Bose–Hubbard model on the square lattice at fixed chemical potential: moment bootstrap

Each site of the infinite square lattice holds any number of bosons, n = b†b. A site has 4 neighbours.
H = −Σ_⟨ij⟩ (b_i†b_j + h.c.) + 4 Σ n_i(n_i − 1) − 10 Σ n_i.
Bound e, the lowest energy per site over all particle numbers.

Bounds and proved ranges are rounded outwards (lower ends down, upper ends up). Gaps come from the rounded bounds.

For a first lower bound, dropping (b_i − b_j)†(b_i − b_j) ≥ 0 from every bond leaves 4n(n − 1) − 14n on each site. For n = 0, 1, 2, … this convex function starts 0, −14, −20, −18, −8, so e ≥ −20.

Trial states give the upper bounds −16.099 from a mean-field product with ⟨n⟩ = 2.09 and |⟨b⟩| = 1.31; −16.180 from a product of clusters of 4 sites.

The bootstrap works with the moments of a large periodic lattice's ground state, which stays a ground state when averaged over the space group, complex conjugation and the global phase. Let 1 be a neighbour of site 0, and average over the choices. Then
e = −10⟨n⟩ + 4⟨b†²b²⟩ − 4⟨b₀†b₁⟩.
Minimizing this under constraints that the ground state obeys gives a lower bound. For any operators O, the matrix ⟨O†O′⟩ is positive (positivity), and ⟨[H, O]⟩ = 0 (stationarity). As no O can lower the energy, the matrix G(O, O′) = ½⟨O†[H, O′] + O′†[H, O]⟩ is positive too (stability). For example,
G(b, b) = 10⟨n⟩ − 8⟨b†²b²⟩ + 4⟨b₀†b₁⟩
G(b†, b†) = −10 + 6⟨n⟩ + 8⟨b†²b²⟩ − 4⟨b₀†b₁⟩
G(n, n) = 4⟨b₀†b₁⟩
G(b², b²) = 12⟨b†²b²⟩ − 16⟨b†³b³⟩ + 8⟨b₀†²b₀b₁⟩
G(b†b², b†b²) = 2⟨b†²b²⟩ − 14⟨b†³b³⟩ − 8⟨b†⁴b⁴⟩ + 8⟨b₀†²b₀b₁⟩ + 4⟨b₀†³b₀²b₁⟩
G(b†², b†²) = −24 + 48⟨n⟩ + 84⟨b†²b²⟩ + 16⟨b†³b³⟩ − 16⟨b₀†b₁⟩ − 8⟨b₀†²b₀b₁⟩
G(b, b†b²) = 2⟨b†²b²⟩ − 8⟨b†³b³⟩ + 4⟨b₀†²b₀b₁⟩

The first rung is positivity for the operators 1, b₀², b₀³, and b, b† and n on site 0 and its 4 neighbours. Later rungs add stationarity and stability, which grow with the moments in use, and these groups of operators with their adjoints (not counting any that the first rung has):
hops (8 operators): b_i†b_j, n_j on bonds at site 0
far (40 operators): b within three steps
two-step (28 operators): b_i†b_k for two-step paths that contain site 0
cubics (42 operators): b_i, n_i b_i, n_i b_j, b_i†b_j² on the hops' bonds
pairs (17 operators): b_i², b_i b_j there
quartics (25 operators): b_i†²b_i², b_i†²b_i b_j, n_i n_j there
integers: ⟨O†(n₀ − m)(n₀ − m − 1)O′⟩ is positive, for m = 0…3 and O of degree 2 or less
Each dual certificate is checked in interval arithmetic. Its residual is controlled by a priori bounds ⟨b†ᵏbᵏ⟩ ≤ 2.8, 4.9, 6.7, 6.9, … for k = 1, 2, …, which follow from G(bᵏ, bᵏ) ≥ 0.

Each row keeps the earlier constraints. Where there was a choice, the first column shows the gap that each candidate would leave, and the best was taken. Gaps to −16.180 are relative to the size of the best trial state's hopping energy, which is 6.89.
gap if added | added | moments | largest matrix | e ≥ | gap | seconds (other candidates excluded)
– | first rung | 9 | 6 | −20.251 | 59% | 0.03
– | stationarity and stability | 14 | 6 | −20.251 | 59% | 0.02
hops 13%, far 59%, two-step 31%, cubics 22%, pairs 59%, quartics 41%, integers 55% | hops | 51 | 14 | −17.093 | 13% | 0.05
far 13%, two-step 9.7%, cubics 9.4%, pairs 10%, quartics 8.1%, integers 13% | quartics | 124 | 39 | −16.739 | 8.1% | 0.1
far 8.1%, two-step 5.7%, cubics 7.1%, pairs 8.1%, integers 7.8% | two-step | 254 | 67 | −16.576 | 5.7% | 0.3
far 5.6%, cubics 5.1%, pairs 5.7%, integers 5.7% | cubics | 377 | 67 | −16.528 | 5.1% | 0.6
far 3.9%, pairs 5.0%, integers 5.0% | far | 580 | 67 | −16.447 | 3.9% | 1
pairs 3.9%, integers 3.9% | integers | 592 | 67 | −16.446 | 3.9% | 2
– | pairs | 592 | 67 | −16.446 | 3.9% | 3
The last rung has 66 stationarity equations. Its gap is 9.4%* without quartics, 7.7% without stability, 5.6% without cubics, 5.2% without hops, 5.0% without far, 4.9% without two-step, 4.0% without stationarity and still 3.9% without integers or without pairs. An asterisk means that the solver stalled short of the optimum, and the entry is the best that was certified with those constraints or some of them.

Some optimal moments of the first and last rungs follow. They are uncertified, and quantities at an optimum use their unrounded values. Extremizing a moment on the last rung, with the energy held below the best trial state's, proves a range for it. A dash marks a first-rung moment that isn't in e.
moment | first rung | last rung | proved range
⟨n⟩ | 2.25 | 2.10 | 1.99 to 2.21
⟨b†²b²⟩ | 2.81 | 2.89 | 2.53 to 3.23
⟨b₀†b₁⟩ | 2.25 | 1.74 | 1.55 to 1.84
⟨n₀n₁⟩ | – | 4.33 | 3.88 to 4.75
⟨b†³b³⟩ | – | 2.21 | 1.67 to 2.67
At the last optimum, G(b, b†b²)² ≤ G(b, b) G(b†b², b†b²) reads 0.0981² ≤ 4.90 × 3.73. The bounds leave open whether the density is exactly 2. In all, −16.446 ≤ e ≤ −16.180. Fitted to the last rung's moments, the operator A ≈ b₀ + 0.84n₀b₀ − 0.58 Σ_j b_j + 0.11n₀ Σ_j b_j − 0.15 Σ_j n_j b_j has ⟨A†A⟩ = 0.032 before rounding, against 2.1 for its first term alone, so its square is a nearly tight constraint.

With stationarity, stability, hops, quartics and two-step added, at other chemical potentials:
coefficient of Σ n | e ≥ | trial state's e | ⟨n⟩
−6 | −9.16 | −8.82 | 1.32 to 1.75
−8 | −12.61 | −12.24 | 1.58 to 2.01
−12 | −21.06 | −20.63 | 2.11 to 2.52
−14 | −26.05 | −25.59 | 2.37 to 2.78